Free energy of a spin-3/2 Heisenberg cluster on a sawtooth ring of 3 triangles

Quantum spins a, b, c, d, e, f of size 3/2 have H = ΣJ S·S′ = a·b + a·f + b·c + c·d + d·e + e·f − (a·c + a·e + c·e). With ħ and Boltzmann's constant 1, bound F = −T ln Z at T = 5.

Bounds are rounded outwards (lower ones down, upper ones up), and the gaps between them come from the printed numbers.

There are 4⁶ = 4096 states. With X = S(S + 1) = 15/4, the means mₙ of Hⁿ over them are m₁ = 0, m₂ = ΣJ²XX′/3 = (6×(15/4)² + 3×(15/4)²)/3 = 675/16 and, with four triangles, abc, ace, aef and cde, m₃ = (2/3)ΣΠ(JX) − ΣJ³XX′/6 = (2/3)(−4×3375/64) − (675/16)/6 = −4725/32. Exact integer traces give the next ones as 1366245/256, −13536675/256, 4911242535/4096.

Adding angular momenta, b·(a + c) ≥ −6, −c·(a + e) ≥ −9/2, −a·e ≥ −9/4, f·(a + e) ≥ −6 and d·(c + e) ≥ −6, so H ≥ −99/4. Likewise b·(a + c) ≤ 9/2, −(a·c + a·e + c·e) ≤ 21/4, f·(a + e) ≤ 9/2 and d·(c + e) ≤ 9/2, so H ≤ 75/4.

Z/4096 is the mean over the spectrum of φ(x) = exp(−(1/5)x), whose derivatives alternate in sign. A Gauss, Radau or Lobatto rule replaces the spectrum by a few weighted nodes with the same first K moments. It fixes none, one or both of those two ends as nodes, and the others are the roots of an orthogonal polynomial. By Hermite's remainder it overestimates Z if it has a node at −99/4, and otherwise underestimates it.
K = 2: Radau gives (25/388) φ(−99/4) + (363/388) φ(75/44) ≈ 9.0963 + 0.6653, so F ≥ −52.982.
   Radau gives (25/28) φ(−9/4) + (3/28) φ(75/4) ≈ 1.400 + 0.003, so F ≤ −43.281.
K = 3: Lobatto gives (50/1421) φ(−99/4) + 0.9063 φ(−1/4) + (129/2204) φ(75/4) ≈ 4.967 + 0.953 + 0.001, so F ≥ −50.482.
   Gauss, from the roots of 16x² + 56x − 675, gives 0.369924 φ((−7 − 2√181)/4) + 0.630076 φ((−7 + 2√181)/4) ≈ 2.0156 + 0.2329, so F ≤ −45.640.
K = 4: Radau, from the roots of 51600x² − 9656x − 1852575, gives 0.010812 φ(−99/4) + 0.47999 φ(−5.8990) + 0.50920 φ(6.0862) ≈ 1.5264 + 1.5618 + 0.1507, so F ≥ −47.465.
   Radau, from the roots of 300x² + 2131x − 10224, gives 0.26048 φ(−10.385) + 0.7215 φ(3.282) + 0.01799 φ(75/4) ≈ 2.079 + 0.374 + 0.0004, so F ≤ −46.076.
K = 5: Lobatto, from the roots of x² + 2.9062x − 35.129, gives 0.007158 φ(−99/4) + 0.3744 φ(−7.556) + 0.6092 φ(4.649) + 0.009274 φ(75/4) ≈ 1.0105 + 1.6968 + 0.2404 + 0.0002, so F ≥ −46.995.
   Gauss, from the roots of x³ + 9.1995x² − 94.306x − 240.45, gives 0.0940393 φ(−14.5463) + 0.56129 φ(−2.1925) + 0.3447 φ(7.539) ≈ 1.7250 + 0.8702 + 0.0763, so F ≤ −46.502.
K = 6: Radau, from the roots of x³ + 3.958788x² − 93.32533x − 52.29217, gives 0.00314333 φ(−99/4) + 0.160553 φ(−11.6095) + 0.561869 φ(−0.549298) + 0.274435 φ(8.20002) ≈ 0.444 + 1.637 + 0.627 + 0.053, so F ≥ −46.667.
   Radau, from the roots of x³ + 13.0618x² − 66.8706x − 372.075, gives 0.0658082 φ(−15.8034) + 0.4950 φ(−3.671) + 0.43595 φ(6.413) + 0.0032762 φ(75/4) ≈ 1.5522 + 1.0315 + 0.1209 + 0.0001, so F ≤ −46.563.

Twenty traces took 12 s. Gaps are relative to −T ln 4096 − F, which is 5.02 at the last row's midpoint, and K = 11 is skipped.
K | F ≥ | F ≤ | gap
6 | −46.667 | −46.563 | 2.1%
7 | −46.634 | −46.606 | 0.56%
8 | −46.6159 | −46.6111 | 0.096%
9 | −46.61442 | −46.61344 | 0.020%
10 | −46.61377 | −46.61362 | 0.0030%
12 | −46.6137078 | −46.6137047 | 6.2×10⁻⁵%
For the lower bound at K = 6, the bond-by-bond floor −117/4 gives −46.715, and the floor −23.77 from a certified diagonalization gives −46.658.

The susceptibility has χT = tr M²e^(−H/T)/Z, with M = ΣSᶻ. The same rules bound that trace, on the spectrum weighted by M², and it is divided by the opposite bound on Z. The mean of M² over all states is ΣX/3 = 15/2, that of M²H is (2/9)ΣJXX′ = 75/8, and higher powers of H give 8925/32, 14805/128, 13429275/512, −210772185/2048. With K = 12:
T | F ≥ | F ≤ | χT ≥ | χT ≤
20 | −167.471 | −167.470 | 6.984 | 6.985
10 | −85.524 | −85.523 | 6.376 | 6.377
5 | −46.614 | −46.613 | 4.988 | 4.989
5/2 | −30.729 | −30.725 | 2.727 | 2.734
5/4 | −25.83 | −25.61 | 0.96 | 1.50